Temple and Lehmann bounds for a linear potential with a Yukawa centre in two dimensions, |m| = 1

In the continuum in two dimensions, H = −∇² + V(r) (ħ = 1, mass ½), with V(r) = r − e^(−0.5r)/r. Bound the lowest level E with |m| = 1, using N-term polynomials in r times r^(3/2) e^(−r) or in r² times r^(3/2) e^(−0.3r²) as reduced radial functions. Errors are relative to the kinetic energy.

Bounds are rounded outwards (lower ones down, upper ones up), and Temple's parameter ρ is rounded down. Errors and the gap come from the printed numbers.

Temple's bound, E ≥ ⟨H⟩ − σ²/(ρ − ⟨H⟩) with σ² = ⟨H²⟩ − ⟨H⟩², follows from (H − E)(H − ρ) ≥ 0. It needs a ρ above ⟨H⟩ and no higher than the rest of this sector's spectrum. Interval arithmetic shows V + 0.75/r² ≥ 6.0933 + 0.02278125/sinh²(0.27r) − 5.70439584 sech²(0.27r). That Pöschl–Teller potential, a constant plus α²s(s − 1)/sinh²(αr) − α²b(b + 1) sech²(αr) with α = 0.27, s = 1.25 and b = 8.36, adds −α²(b − s − 2n)² to that constant for n nodes. It therefore has its second level at 6.0933 − (0.27·5.11)² ≈ 4.190, so take ρ = 4.18. For reference, node counting gives 2.5431670 < E < 2.5431671, with a kinetic energy near 1.16. The tables give the N-term Ritz upper bound, that state's variance and Temple bound, and Lehmann's lower bound. Brackets give errors from the middle of the node count's interval.

For u = r^(3/2) e^(−r), Hu/u = 3/r − 1 + r − e^(−0.5r)/r. ⟨1/r⟩ = 2/3 ≈ 0.6666667, ⟨r⟩ = 2 and ⟨e^(−0.5r)/r⟩ = 128/375 ≈ 0.3413333, so ⟨H⟩ ≈ 2.658667. The square is 9/r² − 6/r + 7 − 2r + r² − 6e^(−0.5r)/r² + 2e^(−0.5r)/r − 2e^(−0.5r) + e^(−r)/r², so ⟨H²⟩ ≈ 6.000000 − 4.000000 + 7.000000 − 4.000000 + 5.000000 − 2.560000 + 0.682667 − 0.819200 + 0.296296 ≈ 7.59976 and σ² ≈ 0.53125. Temple subtracts 0.53125/1.5213 ≈ 0.3492.
With u normalized and ru added, the matrices of 1, H and H² are S ≈ [[1, 2], [2, 5]], H ≈ [[2.65867, 5.5904], [5.5904, 16.3446]] and G ≈ [[7.59976, 16.2553], [16.2553, 59.3388]]. From the unrounded entries, Ritz's equation is λ² − 7.27637λ + 12.2024 ≈ 0. Lehmann's bound, the best Temple bound in the span, is the root below ρ of det(G − ρH − λ(H − ρS)), here λ² − 13.1382λ + 25.7013 ≈ 0.
N | Ritz | its σ² | its Temple bound | Lehmann
1 | 2.659 (10%) | 0.531 | 2.30 (21%) | 2.30 (21%)
2 | 2.622 (6.8%) | 0.759 | 2.13 (36%) | 2.39 (13%)
3 | 2.577 (2.9%) | 0.226 | 2.43 (9.8%) | 2.526 (1.5%)
4 | 2.5468 (0.31%) | 0.0252 | 2.531 (1.0%) | 2.5379 (0.45%)
6 | 2.5443 (0.098%) | 0.0215 | 2.531 (1.0%) | 2.5408 (0.20%)
8 | 2.543194 (0.0023%) | 0.000523 | 2.54287 (0.026%) | 2.54301 (0.014%)
At N = 8 (50 ms), the Ritz state's innermost 1% of probability carries 48% of σ², and its outermost 1% carries 35%. The node count's ρ = 4.27 would take Lehmann's bound to 2.543080 (0.0075%).

For u = r^(3/2) e^(−0.3r²), Hu/u = 2.4 + r − 0.36r² − e^(−0.5r)/r. ⟨r⟩ = √15 √π/4 ≈ 1.71617, ⟨r²⟩ = 10/3 ≈ 3.33333 and ⟨e^(−0.5r)/r⟩ ≈ 0.346586, so ⟨H⟩ ≈ 2.56959. The square is 5.76 + 4.8r − 0.728r² − 0.72r³ + 0.1296r⁴ − 4.8e^(−0.5r)/r − 2e^(−0.5r) + 0.72r e^(−0.5r) + e^(−r)/r², so ⟨H²⟩ ≈ 5.7600 + 8.2376 − 2.4267 − 5.1485 + 2.1600 − 1.6636 − 0.8883 + 0.4906 + 0.2238 ≈ 6.7449 and σ² ≈ 0.1421. Temple subtracts 0.1421/1.610 ≈ 0.08826.
Adding r²u gives S ≈ [[1, 3.33333], [3.33333, 16.6667]], H ≈ [[2.56959, 8.46931], [8.46931, 52.7052]] and G ≈ [[6.7449, 21.7629], [21.7629, 183.108]]. From the unrounded entries, Ritz's equation is λ² − 7.032524λ + 11.46624 ≈ 0. Lehmann's is λ² − 8.40770λ + 14.7078 ≈ 0.
N | Ritz | its σ² | its Temple bound | Lehmann
1 | 2.570 (2.3%) | 0.142 | 2.481 (5.4%) | 2.481 (5.4%)
2 | 2.5688 (2.2%) | 0.140 | 2.481 (5.4%) | 2.482 (5.3%)
3 | 2.5485 (0.46%) | 0.0675 | 2.507 (3.1%) | 2.517 (2.3%)
4 | 2.5474 (0.36%) | 0.0602 | 2.510 (2.9%) | 2.517 (2.3%)
6 | 2.5449 (0.15%) | 0.0399 | 2.520 (2.0%) | 2.525 (1.6%)
8 | 2.54409 (0.080%) | 0.0302 | 2.525 (1.6%) | 2.529 (1.2%)
At N = 8 (1.4 s), the Ritz state's innermost 1% of probability carries 76% of σ², and its outermost 1% carries 3%.

With ρ = 4.18, the tables give at best 2.54301 ≤ E ≤ 2.543194, a gap of 0.016%.